Bounds without integrals for a hindered plane rotor

(a) A plane rotor has H = −d²/dθ² + V with V = −(1/4) cos 2θ, on 2π-periodic functions and in units of its rotational constant. E₀ is its lowest energy among states odd in θ. Enclose E₀ between the extremes of local energies.
(b) As in (a), with V = −cos 2θ.
(c) As in (a), with V = −2 cos 2θ.

Bounds are rounded outwards (lower ones down, upper ones up). Gaps and percentages come from the rounded numbers as printed.

(a) Writing ψ = f(θ) sin θ turns H into −∇² + V on f, where ∇²f = f″ + 2f′ cot θ, with weight sin²θ, and V gains the constant 1. With c = cos θ ∈ [−1, 1] and the constant 1 included, V = 5/4 − c²/2.

The positive function φ = exp(−∫W dθ) has the local energy U = Hφ/φ = V + div W − W², where div W = W′ + 2W cot θ. Barta's inequality gives E₀ ≥ inf U. If φ has finite energy, its energy is an average of U, so E₀ ≤ sup U too.

With W = ac sin θ, U = a²c⁴ + (−a² + 4a − 1/2)c² + 5/4 − a, and inf U is largest near a = 0.127. For W = (c/8) sin θ,
  div W = c²/2 − 1/8 and W² = c²/64 − c⁴/64
  U = c⁴/64 − c²/64 + 9/8
  U − 287/256 = c⁴/64 − c²/64 + 1/256 = (1/64)(c² − 1/2)² ≥ 0
so E₀ ≥ 287/256 > 1.1210.

The same form can make sup U small instead. For W = (c/8) sin θ,
  div W = c²/2 − 1/8 and W² = c²/64 − c⁴/64
  U = c⁴/64 − c²/64 + 9/8
  9/8 − U = c²/64 − c⁴/64 = (1/64)c²(1 − c²) ≥ 0
so E₀ ≤ 9/8 = 1.125. Here φ is smooth and bounded.

So 1.1210 ≤ E₀ ≤ 1.1250, a gap of 0.29% of the height above the bottom of the well (1.37). Numerically (uncertified) E₀ ≈ 1.12302. On the same scale the lower bound misses it by 0.15%, and the upper by 0.14%.

(b) With c = cos θ ∈ [−1, 1] and the constant 1 included, V = 2 − 2c².

With W = ac sin θ, U = a²c⁴ + (−a² + 4a − 2)c² + 2 − a, and inf U is largest near a = 0.527. For W = (13c/25) sin θ,
  div W = 52c²/25 − 13/25 and W² = 169c²/625 − 169c⁴/625
  U = 169c⁴/625 − 119c²/625 + 37/25
  U − 723/500 = 169c⁴/625 − 119c²/625 + 17/500 = (833/3125)(c² − 5/14)² + 12c⁴/3125 ≥ 0
so E₀ ≥ 723/500 = 1.446.

The same form can make sup U small instead. For W = (c/2) sin θ,
  div W = 2c² − 1/2 and W² = c²/4 − c⁴/4
  U = c⁴/4 − c²/4 + 3/2
  3/2 − U = c²/4 − c⁴/4 = (1/4)c²(1 − c²) ≥ 0
so E₀ ≤ 3/2 = 1.5. Here φ is smooth and bounded.

So 1.446 ≤ E₀ ≤ 1.500, a gap of 2.2% of the height above the bottom of the well (2.47). Numerically (uncertified) E₀ ≈ 1.4668. On the same scale the lower bound misses it by 0.84%, and the upper by 1.3%.

(c) With c = cos θ ∈ [−1, 1] and the constant 1 included, V = 3 − 4c².

With W = ac sin θ, U = a²c⁴ + (−a² + 4a − 4)c² + 3 − a, and inf U is largest near a = 1.07. For W = c sin θ,
  div W = 4c² − 1 and W² = c² − c⁴
  U = c⁴ − c² + 2
  U − 7/4 = c⁴ − c² + 1/4 = (c² − 1/2)² ≥ 0
so E₀ ≥ 7/4 = 1.75.

The same form can make sup U small instead. For W = c sin θ,
  div W = 4c² − 1 and W² = c² − c⁴
  U = c⁴ − c² + 2
  2 − U = c² − c⁴ = c²(1 − c²) ≥ 0
so E₀ ≤ 2. Here φ is smooth and bounded.

So 1.750 ≤ E₀ ≤ 2.000, a gap of 6.5% of the height above the bottom of the well (3.86). Numerically (uncertified) E₀ ≈ 1.8591. On the same scale the lower bound misses it by 2.8%, and the upper by 3.7%.